BeHe₂⁷⁺ as an obtuse triangle, lowest π state: a two-sided bound from Temple's inequality, with the next level bounded by Sturmians

An electron moves around these fixed nuclei, with positions (x, y, z) in bohr:
  1: charge 4 at (−0.23, 0.05, 0)
  2: charge 2 at (0.78, 2.23, 0)
  3: charge 2 at (1.04, −2.67, 0)
E is the lowest level that is odd in z. In atomic units, without the constant repulsion between the nuclei, H = −∇²/2 + V, where V is the sum over the nuclei of −(charge)/(distance from the nucleus). The lowest such state is χ = z times a positive function, as it has no nodes beyond those that its symmetry forces. Since ∇²χ = 0, ∇²(χf) = χΔf, where Δf = ∇²f + 2∇χ·∇f/χ.
A variational calculation with many Gaussians gives E ≈ −3.4371 (computed). It guides the search, but the proof does not rely on it. The task is to bound E from both sides, without a basis set. Proved bounds are rounded outwards at each step, and the window comes from the printed bounds.

Let E₁ be the next level among states that are odd in z, as the lowest one is. On these states (H − E)(H − E₁) ≥ 0, as no level lies between. For a trial state with mean ⟨H⟩ < E₁ and variance σ² = ⟨H²⟩ − ⟨H⟩², that gives
  ⟨H⟩ − σ²/(E₁ − ⟨H⟩) ≤ E ≤ ⟨H⟩ (Temple's inequality).
E₁ may be replaced by a proved lower bound that is still above ⟨H⟩, but not by a variational estimate, which is too high. So first bound E₁ from below.

Let T = (k² − ∇²)/2. By the Birman–Schwinger principle, H has as many levels below −k²/2 as −kT⁻¹V has eigenvalues above k. For one nucleus of charge Z, that operator's eigenvalues are Z/n, and its eigenfunctions are the Sturmians of shell n, which are hydrogen-like orbitals that all have the exponent k. Keep the shells n ≤ N on each nucleus, and raise its other eigenvalues to Z/(N + 1). In the inner product ⟨f|T|g⟩, that gives
  −kT⁻¹V ≤ C + F,
where the number C is the sum of Z/(N + 1) over the nuclei, and F is the sum of Z(1/n − 1/(N + 1)) times the projection on each shell that is kept. F has finite rank, so its eigenvalues are those of a small matrix of the Sturmians' overlaps. These are polynomials times exponentials, such as (1 + kR) exp(−kR) for two 1s Sturmians a distance R apart. If C plus F's second largest eigenvalue on these states is at most k, then E₁ ≥ −k²/2. Each step tries one more shell on each group of nuclei, up to N = 3, and keeps the best if it gains enough. Here are the smallest such k, rounded up, as shells are added, where N is listed for the groups of nuclei {1}, {2} and {3}:
  N | size of the matrix | C | k | F's two largest eigenvalues | −k²/2, rounded down
  2, 2, 2 | 3 | 2.667 | 3.01 | 0.667, 0.333 | −4.54
  3, 2, 2 | 6 | 2.333 | 2.71 | 1.001, 0.376 | −3.68 (kept)
  2, 3, 2 | 6 | 2.500 | 3 | 0.669, 0.499 | −4.50
  2, 2, 3 | 6 | 2.500 | 3 | 0.667, 0.500 | −4.50
  3, 3, 2 | 9 | 2.167 | 2.69 | 1.005, 0.516 | −3.62
  3, 2, 3 | 9 | 2.167 | 2.67 | 1.001, 0.502 | −3.57 (kept)
  3, 3, 3 | 12 | 2.000 | 2.53 | 1.009, 0.524 | −3.21 (kept)
At k = 2.53, the condition was verified in interval arithmetic, which proves E₁ ≥ −3.21.

Terms that are alike share a coefficient, and are written as sums:
  Σ is over all the nuclei
  Σ_A is over nucleus 1
  Σ_C is over nucleus 3
  Σ_K is over the pair (1, 2), 2.4 apart
  Σ_L is over the pair (1, 3), 3.0 apart
  Σ_M is over the pair (2, 3), 4.9 apart
  Σ_T is over the triple (1, 2, 3)
Inside a sum, a, b and d are the electron's distances from the first, second and third nucleus. So |∇a| = 1 and Δa = 4/a, and c = ∇a·∇b is the cosine of the angle between the directions to the two nuclei. Also r² = x² + y² + z².

Now take ψ = χP, with P a combination of Slater-like functions, so that Hψ = χ(VP − ΔP/2). The variance is the mean square of Hψ/ψ − ⟨H⟩, the deviation of the local energy. The tables of regions show where that is large, but do not steer the search. Each round scans a fixed list of functions, with exponents and constants sized from the variational calculation, skipping any that are nearly combinations of those in use. Of the candidates that do not raise ⟨H⟩ too far, it keeps the one that gives the least σ². The others shown are sampled afterwards, favouring a low σ² or ⟨H⟩ but leaving out near-ties with the one kept. These rounds are only computed, and the last state is then treated rigorously.

Using the computed E, draw an exponent at random near 0.9√(−2E), and round it. Start with equal orbitals on all the nuclei, P = Σ(exp(−2.5a)).
Then ⟨H⟩ ≈ −2.10 and σ² ≈ 4.2. As ⟨H⟩ is above −3.21, this gives no lower bound yet.

Round 1. The variance comes from these regions:
  region | probability | share of σ² | mean deviation there
  within 0.5 of nucleus 1 | 4% | 1% | 0.2
  within 0.5 of nucleus 2 | 3% | 28% | 5
  within 0.5 of nucleus 3 | 3% | 32% | 6
  in between | 87% | 37% | −0.4
  over 2 from every nucleus | 3% | 2% | −1.5
Some of the candidates have these Laplacians:
  f = Σ_L(exp(−2a − 0.5b)), Δf = Σ_L((−8/a − 2/b + 4.25 + 2c) exp(−2a − 0.5b)).
  f = Σ_L((b² − a²) exp(−4b)), Δf = Σ_L((16a²/b − 32b − 16a² + 16ac + 16b²) exp(−4b)).
  f = Σ_K(exp(−2a − 0.5b)), Δf = Σ_K((−8/a − 2/b + 4.25 + 2c) exp(−2a − 0.5b)).
  f = Σ_A(a³ exp(−2.5a)), Δf = Σ_A((18a − 25a² + 6.25a³) exp(−2.5a)).
  f = Σ_M((a + b) exp(−1.25a − 1.25b)), Δf = Σ_M((4/a − 5(a + b)/a + 4/b − 5(a + b)/b − 5(1 + c) + 3.125(1 + c)(a + b)) exp(−1.25a − 1.25b)).
  f = Σ_K(exp(−1.25a − 1.25b)), Δf = Σ_K((−5/a − 5/b + 3.125(1 + c)) exp(−1.25a − 1.25b)).
With the coefficients that minimize σ² for each of the 90 candidates, the results include:
  function | its coefficient | ⟨H⟩ | σ²
  Σ_L(exp(−2a − 0.5b)) | 180 | −3.326 | 0.199
  Σ_L((b² − a²) exp(−4b)) | 0.083 | −2.317 | 3.12
  Σ_K(exp(−2a − 0.5b)) | 130 | −3.374 | 0.140
  Σ_A(a³ exp(−2.5a)) | 11 | −2.693 | 0.591
  Σ_M((a + b) exp(−1.25a − 1.25b)) | 1500 | −2.695 | 0.433
  Σ_K(exp(−1.25a − 1.25b)) | 230 | −2.833 | 0.649
Keep Σ_K(exp(−2a − 0.5b)). Rounded, P = Σ(exp(−2.5a)) + 100 Σ_K(exp(−2a − 0.5b)).
Then ⟨H⟩ ≈ −3.374 and σ² ≈ 0.14. Temple's correction is about 0.14/0.16 ≈ 0.88.

Round 2. The variance comes from these regions:
  region | probability | share of σ² | mean deviation there
  within 0.5 of nucleus 1 | 6% | 9% | 0.15
  within 0.5 of nucleus 3 | under 0.5% | 1% | 6
  over 2 from every nucleus | 5% | 3% | −0.24
  elsewhere | 89% | 87% | within ±0.005
Some of the candidates have these Laplacians:
  f = Σ_L(exp(−2a − 2b)), Δf = Σ_L((−8/a − 8/b + 8 + 8c) exp(−2a − 2b)).
  f = y exp(−4√(3 + r²)), Δf = (16r²y/(3 + r²) + 4r²y/((3 + r²)√(3 + r²)) − 28y/√(3 + r²)) exp(−4√(3 + r²)).
  f = Σ_K((a + b)² exp(−1.25a − 1.25b)), Δf = Σ_K((8(a + b)/a − 5(a + b)²/a + 8(a + b)/b − 5(a + b)²/b + 4(1 + c) − 10(1 + c)(a + b) + 3.125(1 + c)(a + b)²) exp(−1.25a − 1.25b)).
With the coefficients that minimize σ² for each of the 89 candidates, the results include:
  function | its coefficient | ⟨H⟩ | σ²
  Σ_L(exp(−2a − 0.5b)) | 190 | −3.4289 | 0.0247
  Σ_L(exp(−2a − 2b)) | 460 | −3.3837 | 0.130
  Σ_K(exp(−1.25a − 1.25b)) | no gain (meaning under about 1%)
  y exp(−4√(3 + r²)) | −9000 | −3.4217 | 0.0641
  Σ_K((a + b)² exp(−1.25a − 1.25b)) | 3.1 | −3.3637 | 0.113
Keep Σ_L(exp(−2a − 0.5b)). Rounded, P = Σ(exp(−2.5a)) + 200 Σ_K(exp(−2a − 0.5b)) + 200 Σ_L(exp(−2a − 0.5b)).
Then ⟨H⟩ ≈ −3.429 and σ² ≈ 0.025. Temple's correction is about 0.025/0.22 ≈ 0.11.

Round 3. The variance comes from these regions:
  region | probability | share of σ² | mean deviation there
  within 0.5 of nucleus 1 | 6% | 11% | 0.13
  over 2 from every nucleus | 5% | 6% | −0.16
  elsewhere | 89% | 83% | within ±0.005
Some of the candidates have these Laplacians:
  f = x exp(−4√(3 + r²)), Δf = (16r²x/(3 + r²) + 4r²x/((3 + r²)√(3 + r²)) − 28x/√(3 + r²)) exp(−4√(3 + r²)).
  f = Σ_K(exp(−2.5a − 1.25b)), Δf = Σ_K((−10/a − 5/b + 1.5625(5 + 4c)) exp(−2.5a − 1.25b)).
  f = z² exp(−2.5√(1 + r²))/(1 + r²), Δf = (6/(1 + r²) − 22.5z²/((1 + r²)√(1 + r²)) − 18z²/(1 + r²)² + 6.25r²z²/(1 + r²)² + 12.5r²z²/((1 + r²)²√(1 + r²)) + 8r²z²/(1 + r²)³) exp(−2.5√(1 + r²)).
  f = Σ_M((b − a) exp(−2.5b)), Δf = Σ_M((−4/a + 4/b − 15 + 10a/b − 6.25a + 6.25b + 5c) exp(−2.5b)).
With the coefficients that minimize σ² for each of the 88 candidates, the results include:
  function | its coefficient | ⟨H⟩ | σ²
  x exp(−4√(3 + r²)) | −2200 | −3.4300 | 0.0219
  Σ_L((b² − a²) exp(−4b)) | no gain
  Σ_K(exp(−2.5a − 1.25b)) | −220 | −3.4340 | 0.0108
  z² exp(−2.5√(1 + r²))/(1 + r²) | 40 | −3.4311 | 0.0176
  Σ_M((b − a) exp(−2.5b)) | 0.15 | −3.4290 | 0.0244
Keep Σ_K(exp(−2.5a − 1.25b)). Rounded, P = Σ(exp(−2.5a)) + 180 Σ_K(exp(−2a − 0.5b)) + 100 Σ_L(exp(−2a − 0.5b)) − 220 Σ_K(exp(−2.5a − 1.25b)).
Then ⟨H⟩ ≈ −3.434 and σ² ≈ 0.011. Temple's correction is about 0.011/0.22 ≈ 0.050.

Round 4. The variance comes from these regions:
  region | probability | share of σ² | mean deviation there
  within 0.5 of nucleus 1 | 6% | 14% | −0.07
  within 0.5 of nucleus 2 | under 0.5% | 1% | −0.5
  within 0.5 of nucleus 3 | under 0.5% | 3% | 3.1
  in between | 89% | 74% | 0.01
  over 2 from every nucleus | 5% | 8% | −0.12
Some of the candidates have these Laplacians:
  f = x² exp(−2.5√(1 + r²))/(1 + r²), Δf = (2/(1 + r²) − 22.5x²/((1 + r²)√(1 + r²)) − 18x²/(1 + r²)² + 6.25r²x²/(1 + r²)² + 12.5r²x²/((1 + r²)²√(1 + r²)) + 8r²x²/(1 + r²)³) exp(−2.5√(1 + r²)).
  f = r² exp(−2.5√(3 + r²)), Δf = (10 + 6.25r⁴/(3 + r²) + 2.5r⁴/((3 + r²)√(3 + r²)) − 22.5r²/√(3 + r²)) exp(−2.5√(3 + r²)).
  f = Σ_K(b² exp(−2.5a)), Δf = Σ_K((10 − 10b²/a + 6.25b² − 10bc) exp(−2.5a)).
With the coefficients that minimize σ² for each of the 87 candidates, the results include:
  function | its coefficient | ⟨H⟩ | σ²
  x² exp(−2.5√(1 + r²))/(1 + r²) | 20 | −3.4342 | 0.00983
  r² exp(−2.5√(3 + r²)) | 16 | −3.4351 | 0.00818
  Σ_K(b² exp(−2.5a)) | 2.3 | −3.4350 | 0.00562
  Σ_A(a³ exp(−2.5a)) | 1.5 | −3.4350 | 0.00871
Keep Σ_K(b² exp(−2.5a)). Rounded, P = Σ(exp(−2.5a)) + 250 Σ_K(exp(−2a − 0.5b)) + 100 Σ_L(exp(−2a − 0.5b)) − 300 Σ_K(exp(−2.5a − 1.25b)) + 2 Σ_K(b² exp(−2.5a)).
Then ⟨H⟩ ≈ −3.435 and σ² ≈ 0.0057. Temple's correction is about 0.0057/0.23 ≈ 0.025.

Round 5. The variance comes from these regions:
  region | probability | share of σ² | mean deviation there
  within 0.5 of nucleus 1 | 6% | 10% | 0.03
  within 0.5 of nucleus 2 | under 0.5% | 2% | −0.9
  within 0.5 of nucleus 3 | under 0.5% | 2% | 2.5
  in between | 89% | 74% | within ±0.005
  over 2 from every nucleus | 5% | 12% | −0.09
Some of the candidates have these Laplacians:
  f = Σ_M((a − b) exp(−2.5a)), Δf = Σ_M((4/a − 4/b − 15 + 10b/a + 6.25a − 6.25b + 5c) exp(−2.5a)).
  f = Σ_L(exp(−1.25a − 1.25b)/(a + b)), Δf = Σ_L((−5/(a(a + b)) − 5/(b(a + b)) + 3.125(1 + c)/(a + b) − 4/(a(a + b)²) − 4/(b(a + b)²) + 5(1 + c)/(a + b)² + 4(1 + c)/(a + b)³) exp(−1.25a − 1.25b)).
  f = Σ_L((a² − b²) exp(−6a)), Δf = Σ_L((−48a + 24b²/a + 36a² − 36b² + 24bc) exp(−6a)).
  f = r² exp(−2.5√(1 + r²)), Δf = (10 + 6.25r⁴/(1 + r²) + 2.5r⁴/((1 + r²)√(1 + r²)) − 22.5r²/√(1 + r²)) exp(−2.5√(1 + r²)).
With the coefficients that minimize σ² for each of the 86 candidates, the results include:
  function | its coefficient | ⟨H⟩ | σ²
  Σ_T((a + b + d) exp(−0.84a − 0.84b − 0.84d)) | 24 | −3.43647 | 0.00281
  Σ_M((a − b) exp(−2.5a)) | −0.51 | −3.43508 | 0.00536
  Σ_L(exp(−1.25a − 1.25b)/(a + b)) | no gain
  Σ_L((a² − b²) exp(−6a)) | no gain
  r² exp(−2.5√(1 + r²)) | 7.9 | −3.43633 | 0.00328
Keep Σ_T((a + b + d) exp(−0.84a − 0.84b − 0.84d)). Rounded, P = Σ(exp(−2.5a)) + 240 Σ_K(exp(−2a − 0.5b)) + 80 Σ_L(exp(−2a − 0.5b)) − 230 Σ_K(exp(−2.5a − 1.25b)) + 3 Σ_K(b² exp(−2.5a)) + 24 Σ_T((a + b + d) exp(−0.84a − 0.84b − 0.84d)).
Then ⟨H⟩ ≈ −3.436 and σ² ≈ 0.0028. Temple's correction is about 0.0028/0.23 ≈ 0.012.

Round 6. The variance comes from these regions:
  region | probability | share of σ² | mean deviation there
  within 0.5 of nucleus 1 | 6% | 15% | 0.02
  within 0.5 of nucleus 2 | under 0.5% | 3% | −0.7
  within 0.5 of nucleus 3 | under 0.5% | 4% | 2.0
  in between | 88% | 75% | −0.002
  over 2 from every nucleus | 6% | 3% | 0.008
Some of the candidates have these Laplacians:
  f = Σ_C(exp(−2.5a)/(1 + a)), Δf = Σ_C((−10/(a(1 + a)) + 6.25/(1 + a) − 4/(a(1 + a)²) + 5/(1 + a)² + 2/(1 + a)³) exp(−2.5a)).
  f = Σ_C(a exp(−4a)), Δf = Σ_C((4/a − 24 + 16a) exp(−4a)).
  f = y² exp(−4√(1 + r²)), Δf = (2 + 16r²y²/(1 + r²) + 4r²y²/((1 + r²)√(1 + r²)) − 36y²/√(1 + r²)) exp(−4√(1 + r²)).
  f = y exp(−2.5√(3 + r²))/(3 + r²), Δf = (−17.5y/((3 + r²)√(3 + r²)) − 14y/(3 + r²)² + 6.25r²y/(3 + r²)² + 12.5r²y/((3 + r²)²√(3 + r²)) + 8r²y/(3 + r²)³) exp(−2.5√(3 + r²)).
With the coefficients that minimize σ² for each of the 85 candidates, the results include:
  function | its coefficient | ⟨H⟩ | σ²
  Σ_C(exp(−2.5a)/(1 + a)) | −0.86 | −3.43653 | 0.00251
  Σ_C(a exp(−4a)) | −1.6 | −3.43650 | 0.00274
  y² exp(−4√(1 + r²)) | −130 | −3.43653 | 0.00211
  y exp(−2.5√(3 + r²))/(3 + r²) | −680 | −3.43672 | 0.00168
Keep y exp(−2.5√(3 + r²))/(3 + r²). Rounded, P = Σ(exp(−2.5a)) + 280 Σ_K(exp(−2a − 0.5b)) + 35 Σ_L(exp(−2a − 0.5b)) − 300 Σ_K(exp(−2.5a − 1.25b)) + 3 Σ_K(b² exp(−2.5a)) + 20 Σ_T((a + b + d) exp(−0.84a − 0.84b − 0.84d)) − 700y exp(−2.5√(3 + r²))/(3 + r²).
Then ⟨H⟩ ≈ −3.4367 and σ² ≈ 0.0017. Temple's correction is about 0.0017/0.23 ≈ 0.0074.
One more round still finds a gain, but only six rounds were planned, so stop here.

For the last state kept, integration with interval arithmetic on boxes, with separate bounds at the nuclei and far away, gives −3.43721 ≤ ⟨H⟩ ≤ −3.43621 and σ² ≤ 0.00174. Temple's correction is at most 0.00174/0.226 ≤ 0.00770, which proves −3.44491 ≤ E ≤ −3.43621, a window of 0.0087.